Raising a lower bound with dressed operators: 8 electrons in 6 orbitals of triplet thionyl imide

Triplet thionyl imide (HNOS, SMILES N=S=O). Bond lengths in Å: S–O 1.48; N–H 1.01. We keep 8 electrons in 6 atom-centred combinations of ROHF/6-31G orbitals of the triplet, and freeze the other 24. They are 1 = sp(N→H), 2 = s(H), 3 = sp(N), 4 = p(S), 5 = p(O), 6 = p(N).

Let a_p and b_p remove an up and a down electron from orbital p, and E_pq = a_p†a_q + b_p†b_q. Then H = Σ h_pq E_pq + ½ Σ (pq|rs) (E_pq E_rs − δ_qr E_ps) is defined by these rounded integrals, with h_pq = h_qp and (pq|rs) = (qp|rs) = (rs|pq). Any others are set to zero. That can drop small repulsion integrals, apart from their mean field, which we add to h. With that and the rounding, this H is only a model of the active space. Energies are in millihartree.
h11 = −3958, h22 = −2665, h33 = −3636, h44 = −2544, h55 = −2347, h66 = −3528, h12 = −436, h13 = −132, h14 = −37, h15 = −1, h16 = −5, h23 = −123, h24 = 8, h25 = −1, h26 = −7, h34 = 73, h35 = −12, h36 = 25, h45 = −113, h46 = −47, h56 = −1
(11|11) = 945, (11|22) = 528, (11|33) = 634, (11|44) = 277, (11|55) = 189, (11|66) = 674, (22|22) = 793, (22|33) = 366, (22|44) = 216, (22|55) = 154, (22|66) = 392, (33|33) = 770, (33|44) = 264, (33|55) = 194, (33|66) = 605, (44|44) = 501, (44|55) = 305, (44|66) = 285, (55|55) = 805, (55|66) = 211, (66|66) = 651
(12|12) = 16, (13|13) = 48, (16|16) = 73, (23|23) = 12, (26|26) = 6, (36|36) = 71
(11|12) = 4, (11|13) = 35, (11|14) = −16, (11|15) = 4, (11|16) = 9, (11|34) = −5, (11|56) = 4, (22|12) = 33, (22|13) = 21, (22|14) = −6, (22|16) = 6, (22|23) = −46, (22|26) = 5, (22|34) = −4, (33|12) = −22, (33|13) = 18, (33|14) = −4, (33|16) = 15, (33|23) = 33, (33|26) = −5, (33|36) = −11, (33|46) = −4, (44|13) = −17, (44|23) = 5, (55|13) = −9, (55|23) = 5, (55|26) = 4, (55|35) = −4, (55|36) = 10, (55|45) = −9, (66|12) = −9, (66|13) = 17, (66|14) = −5, (66|23) = 15, (66|26) = −6, (66|36) = −18
(12|23) = −6, (13|23) = −7, (13|36) = 5, (16|26) = 6, (16|36) = 36, (26|36) = 8

E₀ is the lowest energy of this finite-basis H for 8 electrons with total spin 1. ⟨H⟩ is linear in the moments γ_pq = ⟨E_pq⟩ and Γ(pq|rs) = ⟨E_pq E_rs⟩ − δ_qr γ_ps, the spin-free one- and two-electron reduced density matrices (RDMs). As H is real, we can take the state to be real, with γ_pq = γ_qp and Γ(pq|rs) = Γ(rs|pq) = Γ(qp|sr). Minimizing ⟨H⟩ over all values of the moments that meet a chosen set of necessary conditions is a semidefinite program, and gives a lower bound (the variational 2-RDM method, or bootstrap).

Our operators are the excitations E_pq, the triplet excitations M_pq = √6 b_p†a_q, the singlet pairs S_pq = b_q a_p + b_p a_q, the triplet pairs T_pq = √6 a_q a_p, the hole pairs S† and T†, and c_p = √2 a_p and c†. The square roots only clear fractions. Averaging a state over all directions of its spin leaves γ and Γ unchanged, so we always do so, for trial states too. Then γ and Γ determine the averages of our operators' products, through ⟨a_p†a_q⟩ = γ_pq/2, ⟨a_p†b_r†b_s a_q⟩ = [2Γ(pq|rs) + Γ(ps|rq)]/6 and ⟨a_p†a_r†a_s a_q⟩ = [Γ(pq|rs) − Γ(ps|rq)]/6, and the same with a and b exchanged.

The N-representability conditions that we impose are:
- Sum rules, two for the number of electrons and one for the total spin: Σ γ_pp = 8, Σ_r Γ(pq|rr) = 7γ_pq and Σ Γ(pq|qp) = −20.
- The square O†O has ⟨O†O⟩ ≥ 0 for every real combination O of the operators in a chosen basis, so that their moment matrix ⟨A†B⟩ is positive semidefinite. It has a block for each type of operator, and the constant 1 counts as type E. Complete blocks give the P (S, T), Q (S†, T†) and G (E, M) conditions.

For a cubic operator O, the three-body terms cancel in the anticommutator {O†, O} = O†O + OO†, which we take as its square. So ⟨{O†, O}⟩ ≥ 0 is one more condition on the same moments (Erdahl). Cubic operators in the basis get blocks of their own, with entries ⟨{A†, B}⟩. The blocks Ec and Ma hold the products E_pq c_r (spin 1/2) and M_pq a_r (spin 3/2), and if complete they give the T2 condition. Sc and Ta hold S_pq c_r (spin 1/2) and T_pq a_r (spin 3/2), and give T1. Not all are independent, as S_pq c_r + S_qr c_p + S_rp c_q = 0.

This H is small enough to diagonalize, so we do that first. To make a trial state, we take the main kets of the exact lowest state, and optimize and round their amplitudes. This trial state, which we don't normalize, gives an upper bound. In its kets, pq creates the singlet pair a_p†b_q† + a_q†b_p†, pp creates a_p†b_p†, and a lone p creates a_p†.
ψ = 500|11 33 44 5 6⟩ + 456|12 33 44 5 6⟩ − 312|11 33 55 4 6⟩ − 275|12 33 55 4 6⟩ + 268|22 33 44 5 6⟩ − 159|22 33 55 4 6⟩ − 83|11 44 55 3 6⟩ + 77|11 33 66 4 5⟩ + 77|12 33 66 4 5⟩ − 66|12 44 55 3 6⟩ + 54|22 33 66 4 5⟩ − 49|11 24 33 5 6⟩ + 40|33 44 55 1 6⟩ − 37|11 33 44 2 5⟩ − 34|22 44 55 3 6⟩ + 32|14 22 33 5 6⟩ + 29|33 44 55 2 6⟩ + 27|11 33 55 2 6⟩ + 26|11 55 66 3 4⟩ − 26|16 33 44 2 5⟩ + 23|22 33 44 1 5⟩ + 22|12 55 66 3 4⟩ + 21|11 33 55 2 4⟩ − 20|33 44 66 1 5⟩ + 18|16 33 55 2 4⟩ − 18|33 44 66 2 5⟩ − 17|22 33 55 1 6⟩ − 16|11 22 44 5 6⟩ − 12|13 22 44 5 6⟩ − 12|22 33 55 1 4⟩ + 12|22 55 66 3 4⟩ + 10|11 24 55 3 6⟩ − 10|11 36 44 2 5⟩ + 9|11 22 55 4 6⟩ + 9|11 44 66 3 5⟩ + 9|12 44 66 3 5⟩ + 9|13 22 55 4 6⟩ + 7|11 26 33 4 5⟩ − 7|14 22 55 3 6⟩ + 7|22 44 66 3 5⟩ − 6|11 25 33 4 6⟩ + 6|11 33 44 2 6⟩ − 6|11 33 66 2 5⟩ + 6|14 33 55 2 6⟩ − 6|16 22 33 4 5⟩ + 5|11 44 66 2 5⟩ − 5|16 22 44 3 5⟩ + 5|16 44 55 2 3⟩ − 4|11 22 33 4 5⟩ + 4|11 36 55 2 4⟩ + 4|15 22 33 4 6⟩ − 4|22 33 44 1 6⟩ + 4|22 33 66 1 5⟩ + 4|44 55 66 1 3⟩ + 3|11 22 34 5 6⟩ − 3|11 22 55 3 6⟩ − 3|11 22 66 4 5⟩ + 3|11 44 55 2 3⟩ − 3|13 22 66 4 5⟩ − 3|22 44 66 1 5⟩ + 3|33 44 55 1 2⟩ − 2|11 25 44 3 6⟩ − 2|11 55 66 2 4⟩ + 2|44 55 66 2 3⟩
Its energy is U ≈ −15693.284, and its correlation energy, counted from the determinant of its most occupied natural orbitals, is 18.1. The orbitals hold 1.26, 0.75, 1.98, 1.71, 1.28 and 1.02 electrons. By the gap we mean U minus the lower bound, and by a gain or loss a rise or fall of the lower bound. We also use E₀ to judge our progress and decide when to stop.

We start with every linear and quadratic operator in the basis. The bound is then −15696.239.

The solver's cost grows with the size of the moment matrix, so here we add dressed operators: fixed combinations of up to 6 terms, each of which takes only one row. To find candidates, we take the matrix that each cubic block would have if it were complete, as 1 − θ times its value at the minimizer plus θ times its value in ψ. We search it for small submatrices with a negative eigenvalue, and round the lowest eigenvectors of the most promising. There are three ways to use each: imposing only its own square, adding it to the basis as one operator, so that it can mix with the others in its block, and adding each of its terms separately. Each way includes the one before. At each step we try each candidate as one operator, and keep the one that gains most. Afterwards we compare the three ways for the winner and a random sample of the others. Choices are made before rounding, and ties or very near ties are broken arbitrarily. Gains, losses and computed bounds follow from the rounded gaps, so a very small gain or loss shows as zero. Moments, matrix entries, weights and other diagnostics are each rounded from unrounded values, so they can disagree in the last digits, or show as zero when small. Numbers are computed in floating point unless they are called proved. Proved bounds are rounded outwards, and the windows between them come from the printed numbers, as do percentages. By the minimizer we mean the optimal moments, taken near their analytic centre if they aren't unique.

The dual solution is a certificate: it writes ⟨H⟩ as the bound plus nonnegative terms, such as weighted squares. A term's slack is its value in ψ, so the slacks add up to the gap and show where the bound, or ψ, falls short. In a tight certificate, an operator's square can therefore have a large weight only if the operator nearly annihilates ψ. A certificate's split into squares isn't unique, so squares that we quote in different places can come from different splits.

Step 1. The gap is 2.955. We try 15 candidates, and show 6.
Slack in each block or other part of the certificate, leaving out any that rounds to zero: E 1.13, M 0.77, S 0.04, S† 0.79, T† 0.23.
Terms with most slack, taking at most one from each block: the square of M12 − 0.88 M11 − 0.32 M21 + 0.18 M32 + … with weight 88 has 0.42; the square of S16† + 0.78 S26† + 0.57 S24† + 0.39 S25† + … with weight 36 has 0.37; the square of E55 − 0.78 E11 + 0.74 E44 − 1.38 + … with weight 70 has 0.32.
The minimizer has Γ(16|61) = −0.711 (−0.686 in ψ; coefficient 73 in ⟨H⟩, counting every term with this moment) and γ66 = 1.028 (1.020 in ψ). For A = S16c2 and B = S26c1,
⟨{A†, A}⟩ = 4 − 2γ11 − 2γ22 − 2γ66 + Γ(11|22) + 2Γ(11|66) + 2Γ(16|61) + Γ(22|66) = 0.417
⟨{A†, B}⟩ = −2 + γ11 + γ22 + γ66 − Γ(11|66) + Γ(12|21) − Γ(16|61) − Γ(22|66) − Γ(26|62) = 0.547, ⟨{B†, B}⟩ = 4 − 2γ11 − 2γ22 − 2γ66 + Γ(11|22) + Γ(11|66) + 2Γ(22|66) + 2Γ(26|62) = 0.683
So O = A − 0.8B has ⟨{O†, O}⟩ = −0.021, against 0.019 in ψ.
θ | O | ⟨{O†, O}⟩ | in ψ | gain from its square | as one operator | as separate terms
0.7 | E51c2 − 0.96 E52c1 + 0.1 E51c4 − 0.05 E51c6 − 0.05 E54c1 + 0.02 E44c2 | −0.030 | 0.0082 | 0.145 | 0.145 | 0.148
0 | M31a2 − 0.2 M11a2 + 0.2 M31a4 − 0.06 M21a3 | −0.0034 | 0.0062 | 0.040 | 0.040 | 0.046
0 | S16c2 − 0.8 S26c1 | −0.021 | 0.019 | 0.102 | 0.102 | 0.105
0.7 | S16c2 − 0.8 S26c1 + 0.2 S36c1 − 0.15 S36c2 + 0.1 S16c4 | −0.040 | 0.0069 | 0.387 | 0.387 | 0.401
0.7 | S16c2 − 0.8 S26c1 + 0.1 S16c4 + 0.06 S36c1 | −0.037 | 0.0057 | 0.353 | 0.353 | 0.362
0 | S16c2 − 0.8 S26c1 + 0.1 S36c1 | −0.027 | 0.018 | 0.186 | 0.186 | 0.205
We keep S16c2 − 0.8 S26c1 + 0.2 S36c1 − 0.15 S36c2 + 0.1 S16c4. To see why S16c2 and S26c1 go together, note that S16c2|12 33 44 5 6⟩ = S26c1|12 33 44 5 6⟩ and S16c2|16 33 44 2 5⟩ = 2 S26c1|12 33 44 5 6⟩. In ψ, |12 33 44 5 6⟩ and |16 33 44 2 5⟩ have amplitudes 456 and −26, so they cancel in S16c2 − 0.89 S26c1. Its square averages to 0.021 in ψ, against 0.46 for S16c2 alone.

Step 2. The gap is 2.568. We try 17 candidates, and show 5.
The minimizer has Γ(26|62) = −0.317 (−0.337 in ψ; coefficient 6 in ⟨H⟩) and γ66 = 1.027 (1.020 in ψ). For A = T12a6 and B = T14a6,
⟨{A†, A}⟩ = 6 − 3γ11 − 3γ22 − 3γ66 + Γ(11|22) + Γ(11|66) − Γ(12|21) − Γ(16|61) + Γ(22|66) − Γ(26|62) = 0.0137
⟨{A†, B}⟩ = −3γ24 + Γ(11|24) − Γ(12|41) + Γ(24|66) − Γ(26|64) = −0.183, ⟨{B†, B}⟩ = 6 − 3γ11 − 3γ44 − 3γ66 + Γ(11|44) + Γ(11|66) − Γ(14|41) − Γ(16|61) + Γ(44|66) − Γ(46|64) = 1.96
So O = A + 0.1B has ⟨{O†, O}⟩ = −0.0033, against 0.0042 in ψ.
θ | O | ⟨{O†, O}⟩ | in ψ | gain from its square | as one operator | as separate terms
0 | E51c2 − E52c1 + 0.1 E51c4 | −0.028 | 0.018 | 0.183 | 0.183 | 0.199
0.7 | E51c2 − E52c1 − 0.3 E41c2 + 0.3 E42c1 + 0.1 E51c4 + 0.05 E44c2 | −0.050 | 0.013 | 0.379 | 0.379 | 0.391
0 | S15c2 − S25c1 − 0.4 S14c2 + 0.3 S24c1 + 0.1 S15c4 + 0.1 S35c1 | −0.046 | 0.025 | 0.266 | 0.268 | 0.395
0.7 | S15c2 − S25c1 − 0.3 S14c2 + 0.3 S24c1 + 0.1 S25c4 − 0.06 S15c6 | −0.047 | 0.013 | 0.329 | 0.333 | 0.362
0 | T12a6 + 0.1 T14a6 | −0.0033 | 0.0042 | 0.034 | 0.034 | 0.036
We keep E51c2 − E52c1 − 0.3 E41c2 + 0.3 E42c1 + 0.1 E51c4 + 0.05 E44c2. Note that (E41c2)†|12 33 44 5 6⟩ = (E42c1)†|12 33 44 5 6⟩. So this ket of ψ is annihilated by the adjoint of E41c2 − E42c1. Its square averages to 0.079 in ψ, against 0.56 for E41c2 alone.

Step 3. The gap is 2.189. We try 7 candidates, and show 4.
The off-diagonal moments that lower the minimizer's energy most, relative to ψ, are Γ(16|61) = −0.701 (−0.686 in ψ; coefficient 73 in ⟨H⟩), γ23 = 0.0239 (0.0213 in ψ; coefficient −246 in ⟨H⟩), γ34 = −0.070 (−0.066 in ψ; coefficient 146 in ⟨H⟩) and Γ(13|13) = −0.021 (−0.012 in ψ; coefficient 48 in ⟨H⟩).
The minimizer has Γ(13|13) = −0.021 (−0.012 in ψ; coefficient 48 in ⟨H⟩). For A = M31a2, B = M11a2, C = M31a4 and D = M12a3,
⟨{A†, A}⟩ = 3γ33 + Γ(11|22) − 2Γ(11|33) − Γ(12|21) − Γ(13|31) − 2Γ(22|33) − Γ(23|32) = 0.01750
⟨{A†, B}⟩ = 3γ13 − 3Γ(11|13) − Γ(12|23) − 2Γ(13|22) = −0.0004, ⟨{B†, B}⟩ = 3γ11 − 3Γ(11|11) − Γ(11|22) − 2Γ(12|21) = 0.0188
⟨{A†, C}⟩ = Γ(11|24) − Γ(12|41) − Γ(23|34) − 2Γ(24|33) = −0.0643, ⟨{B†, C}⟩ = −Γ(12|43) − 2Γ(13|42) = 0.0010, ⟨{C†, C}⟩ = 3γ33 − 2Γ(11|33) + Γ(11|44) − Γ(13|31) − Γ(14|41) − 2Γ(33|44) − Γ(34|43) = 0.363
⟨{A†, D}⟩ = 3Γ(13|13) = −0.0620, ⟨{B†, D}⟩ = 3Γ(11|13) + Γ(12|23) − Γ(13|22) = 0.045, ⟨{C†, D}⟩ = 0, ⟨{D†, D}⟩ = 3γ11 − 2Γ(11|22) − 2Γ(11|33) − Γ(12|21) − Γ(13|31) + Γ(22|33) − Γ(23|32) = 0.624
So O = A − 0.3B + 0.2C + 0.12D has ⟨{O†, O}⟩ = −0.0010, against 0.0067 in ψ.
θ | O | ⟨{O†, O}⟩ | in ψ | gain from its square | as one operator | as separate terms
0 | M22a6 + 0.93 M11a6 + 0.1 M24a6 + 0.1 M42a6 − 0.05 M62a6 | −0.010 | 0.0080 | 0.094 | 0.094 | 0.104
0 | M21a2 + 0.1 M21a4 + 0.06 M12a6 − 0.05 M22a6 + 0.04 M61a6 | −0.0021 | 0.0052 | 0.036 | 0.036 | 0.039
0 | M31a2 − 0.3 M11a2 + 0.2 M31a4 + 0.12 M12a3 | −0.0010 | 0.0067 | 0.004 | 0.004 | 0.006
0 | S25c1 − 0.6 S15c2 + 0.4 S11c5 − 0.4 S22c5 − 0.1 S35c1 + 0.1 S45c1 | −0.010 | 0.021 | 0.006 | 0.010 | 0.016
We keep M22a6 + 0.93 M11a6 + 0.1 M24a6 + 0.1 M42a6 − 0.05 M62a6. Note that M22a6|12 33 44 5 6⟩ = −M11a6|12 33 44 5 6⟩ and M22a6|16 33 44 2 5⟩ = −M11a6|12 33 44 5 6⟩. In ψ, |12 33 44 5 6⟩ and |16 33 44 2 5⟩ have amplitudes 456 and −26, so they cancel in M22a6 + 0.94 M11a6. Its square averages to 0.043 in ψ, against 1.6 for M22a6 alone.

Step 4. The gap is 2.095. We try 8 candidates, and show 4.
The minimizer has Γ(13|23) = 0.034 (0.019 in ψ; coefficient −14 in ⟨H⟩). For A = M31a2, B = M31a4, C = M11a3 and D = M51a5,
⟨{A†, A}⟩ = 3γ33 + Γ(11|22) − 2Γ(11|33) − Γ(12|21) − Γ(13|31) − 2Γ(22|33) − Γ(23|32) = 0.0172
⟨{A†, B}⟩ = Γ(11|24) − Γ(12|41) − Γ(23|34) − 2Γ(24|33) = −0.0655, ⟨{B†, B}⟩ = 3γ33 − 2Γ(11|33) + Γ(11|44) − Γ(13|31) − Γ(14|41) − 2Γ(33|44) − Γ(34|43) = 0.359
⟨{A†, C}⟩ = −3Γ(13|23) = −0.103, ⟨{B†, C}⟩ = −3Γ(13|43) = −0.010, ⟨{C†, C}⟩ = 3γ11 − 3Γ(11|11) − Γ(11|33) − 2Γ(13|31) = 1.64
⟨{A†, D}⟩ = −Γ(23|55) − 2Γ(25|53) = −0.048, ⟨{B†, D}⟩ = −Γ(34|55) − 2Γ(35|54) = 0.00, ⟨{C†, D}⟩ = −Γ(13|55) − 2Γ(15|53) = 0.03, ⟨{D†, D}⟩ = 3γ55 − Γ(11|55) − 2Γ(15|51) − 3Γ(55|55) = 2.16
So O = A + 0.2B + 0.06C + 0.02D has ⟨{O†, O}⟩ = −0.0023, against 0.0066 in ψ.
θ | O | ⟨{O†, O}⟩ | in ψ | gain from its square | as one operator | as separate terms
0 | M31a2 + 0.2 M31a4 + 0.06 M11a3 + 0.02 M51a5 + 0.02 M52a5 | −0.0029 | 0.0071 | 0.026 | 0.029 | 0.036
0 | M31a2 + 0.2 M31a4 + 0.06 M11a3 + 0.02 M51a5 | −0.0023 | 0.0066 | 0.020 | 0.024 | 0.028
0 | S25c1 − 0.6 S15c2 − 0.45 S22c5 + 0.4 S11c5 + 0.1 S45c1 − 0.07 S35c1 | −0.010 | 0.017 | 0.006 | 0.006 | 0.012
0 | S25c1 − 0.55 S15c2 − 0.45 S22c5 + 0.44 S11c5 + 0.1 S45c1 | −0.0048 | 0.015 | 0.002 | 0.002 | 0.004
We keep M31a2 + 0.2 M31a4 + 0.06 M11a3 + 0.02 M51a5 + 0.02 M52a5.

Step 5. The gap is 2.066. We try 4 candidates.
Slack by part: E 0.70, M 0.24, S 0.06, S† 0.40, T† 0.12, Ec 0.10, Ma 0.26, Sc 0.19.
Terms with most slack: the square of E22 − 0.64 E55 + 0.57 E11 + 0.54 E31 + … with weight 146 has 0.28; the square of S16c2 − 0.8 S26c1 + 0.2 S36c1 − 0.15 S36c2 + … with weight 28 has 0.19.
θ | O | ⟨{O†, O}⟩ | in ψ | gain from its square | as one operator | as separate terms
0 | E41c2 − E42c1 + 0.14 E22c1 + 0.1 E41c4 − 0.09 E44c1 − 0.08 E21c2 | −0.0022 | 0.013 | 0.001 | 0.012 | 0.017
0 | M61a2 + 0.4 M11a2 + 0.1 M61a4 − 0.05 M61a6 − 0.04 M22a4 − 0.03 M61a5 | −0.0017 | 0.0052 | 0.010 | 0.020 | 0.048
0 | S25c1 − 0.5 S15c2 − 0.46 S22c5 + 0.44 S11c5 + 0.1 S45c1 − 0.06 S35c1 | −0.010 | 0.017 | 0.005 | 0.005 | 0.011
0 | S25c1 − 0.5 S15c2 − 0.46 S22c5 + 0.45 S11c5 + 0.1 S45c1 | −0.0056 | 0.016 | 0.001 | 0.001 | 0.005
We keep M61a2 + 0.4 M11a2 + 0.1 M61a4 − 0.05 M61a6 − 0.04 M22a4 − 0.03 M61a5. Note that M11a2|14 22 33 5 6⟩ = M22a4|12 33 44 5 6⟩. These kets have amplitudes 32 and 456 in ψ, so they cancel in M11a2 − 0.07 M22a4. Its square averages to 0.012 in ψ, against 0.022 for M11a2 alone.

Step 6. The gap is 2.046. We try 6 candidates, and show 5.
θ | O | ⟨{O†, O}⟩ | in ψ | gain from its square | as one operator | as separate terms
0 | E52c1 − 0.7 E51c2 − 0.6 E51c1 + 0.6 E52c2 − 0.1 E51c4 − 0.1 E53c2 | −0.0060 | 0.017 | 0.003 | 0.023 | 0.051
0 | M21a2 + 0.1 M21a4 + 0.07 M12a6 − 0.05 M22a6 − 0.03 M21a5 + 0.03 M61a6 | −0.0012 | 0.0046 | 0.018 | 0.095 | 0.126
0 | M31a2 − 0.2 M11a2 + 0.17 M31a4 − 0.06 M21a3 − 0.02 M31a6 | −0.00023 | 0.0055 | 0.000 | 0.013 | 0.022
0 | M31a2 − 0.3 M11a2 + 0.18 M31a4 + 0.12 M12a3 + 0.07 M51a2 | −0.00015 | 0.0064 | 0.000 | 0.016 | 0.027
0 | S25c1 − 0.6 S15c2 + 0.4 S11c5 − 0.4 S22c5 + 0.1 S45c1 | −0.0051 | 0.014 | 0.001 | 0.002 | 0.005
We keep M21a2 + 0.1 M21a4 + 0.07 M12a6 − 0.05 M22a6 − 0.03 M21a5 + 0.03 M61a6. Note that M21a2|11 24 33 5 6⟩ = M21a4|11 33 44 5 6⟩. These kets have amplitudes −49 and 500 in ψ, so they cancel in M21a2 + 0.098 M21a4. Its square averages to 0.014 in ψ, against 0.029 for M21a2 alone.

Step 7. The gap is 1.951. We try 7 candidates, and show 4.
θ | O | ⟨{O†, O}⟩ | in ψ | gain from its square | as one operator | as separate terms
0 | E52c1 − 0.8 E51c1 + 0.74 E52c2 − 0.6 E51c2 + 0.1 E54c1 − 0.08 E53c1 | −0.0073 | 0.020 | 0.003 | 0.024 | 0.067
0 | M31a2 + 0.17 M31a4 + 0.06 M11a3 − 0.02 M31a6 + 0.02 M51a5 − 0.01 M21a4 | −0.00078 | 0.0058 | 0.010 | 0.014 | 0.035
0 | M31a2 + 0.17 M31a4 − 0.15 M11a2 + 0.06 M11a3 − 0.02 M31a6 | −0.00028 | 0.0051 | 0.001 | 0.017 | 0.028
0 | S25c1 + 0.5 S11c5 − 0.5 S15c2 − 0.5 S22c5 + 0.1 S45c1 − 0.06 S35c1 | −0.014 | 0.016 | 0.007 | 0.007 | 0.013
We keep E52c1 − 0.8 E51c1 + 0.74 E52c2 − 0.6 E51c2 + 0.1 E54c1 − 0.08 E53c1.

Step 8. The gap is 1.927. We try 5 candidates, and show 4.
θ | O | ⟨{O†, O}⟩ | in ψ | gain from its square | as one operator | as separate terms
0 | E41c2 − E42c1 + 0.14 E22c1 + 0.1 E41c4 − 0.1 E44c1 − 0.08 E21c2 | −0.0032 | 0.014 | 0.002 | 0.020 | 0.022
0 | M31a2 + 0.17 M31a4 + 0.06 M11a3 − 0.02 M31a6 + 0.02 M51a5 | −0.00044 | 0.0059 | 0.004 | 0.010 | 0.020
0 | M31a2 + 0.17 M31a4 + 0.06 M11a3 − 0.02 M21a4 − 0.02 M31a6 | −0.00030 | 0.0055 | 0.001 | 0.014 | 0.031
0 | S15c2 − S25c1 − 0.9 S14c2 + 0.9 S24c1 + 0.1 S15c4 + 0.1 S44c1 | −0.0066 | 0.024 | 0.002 | 0.003 | 0.007
We keep E41c2 − E42c1 + 0.14 E22c1 + 0.1 E41c4 − 0.1 E44c1 − 0.08 E21c2.

Step 9. The gap is 1.907. We try 1 candidate.
θ | O | ⟨{O†, O}⟩ | in ψ | gain from its square | as one operator | as separate terms
0 | M31a2 + 0.17 M31a4 + 0.06 M11a3 − 0.02 M21a4 − 0.02 M31a6 | −0.00024 | 0.0055 | 0.000 | 0.012 | 0.028
We keep M31a2 + 0.17 M31a4 + 0.06 M11a3 − 0.02 M21a4 − 0.02 M31a6.

With 9 dressed operators, the bound is −15695.179 and the gap is 1.895. We stop here, because our limited search finds no candidate that gains much, though a wider one might. The operators' squares alone would leave a gap of 2.040, and their separate terms (40 operators) would leave 1.754.
For comparison, a greedy search with up to 9 plain operators, which also adds many operators at once and prunes them, picks these, with the gap after each: S16c2, S26c1 and S36c1 → 2.750; S16c4 → 2.593; M11a6, M22a6, M24a6, M42a6 and M62a6 → 2.317.

Completing every cubic block would leave a gap of 0.297.

The sum-of-squares certificate for the conditions that we chose, rounded to rational numbers and verified in exact arithmetic, proves E₀ ≥ −15695.179. These are some of its main squares:
weight | operator | slack
272 | E22 + 0.63 E12 + 0.38 E31 − 1.04 + … | 0.19
256 | E55 + 0.6 E44 − 0.39 E11 − 1.91 + … | 0.16
80 | M12 − 0.69 M11 − 0.5 M21 + 0.49 M22 + … | 0.13
62 | E11 − 0.53 E12 + 0.43 E32 − 0.41 E66 + … | 0.09
46 | T46† + 0.64 T56† − 0.22 T45† − 0.14 T14† + … | 0.01
38 | S22† + 0.85 S23† − 0.84 S11† + 0.61 S12† + … | 0.11
The sum E44 + E55 counts the electrons in p(S) and p(O) together, and that number fluctuates much less than its parts: its variance is 0.044 in ψ, against 0.20 for E55 alone.

With the trial state, we have proved −15695.179 ≤ E₀ ≤ −15693.283, a window of 1.896, or 10% of ψ's correlation energy. Our earlier diagonalization gave E₀ ≈ −15693.373, so the lower bound is off by 1.806 and the upper by 0.090.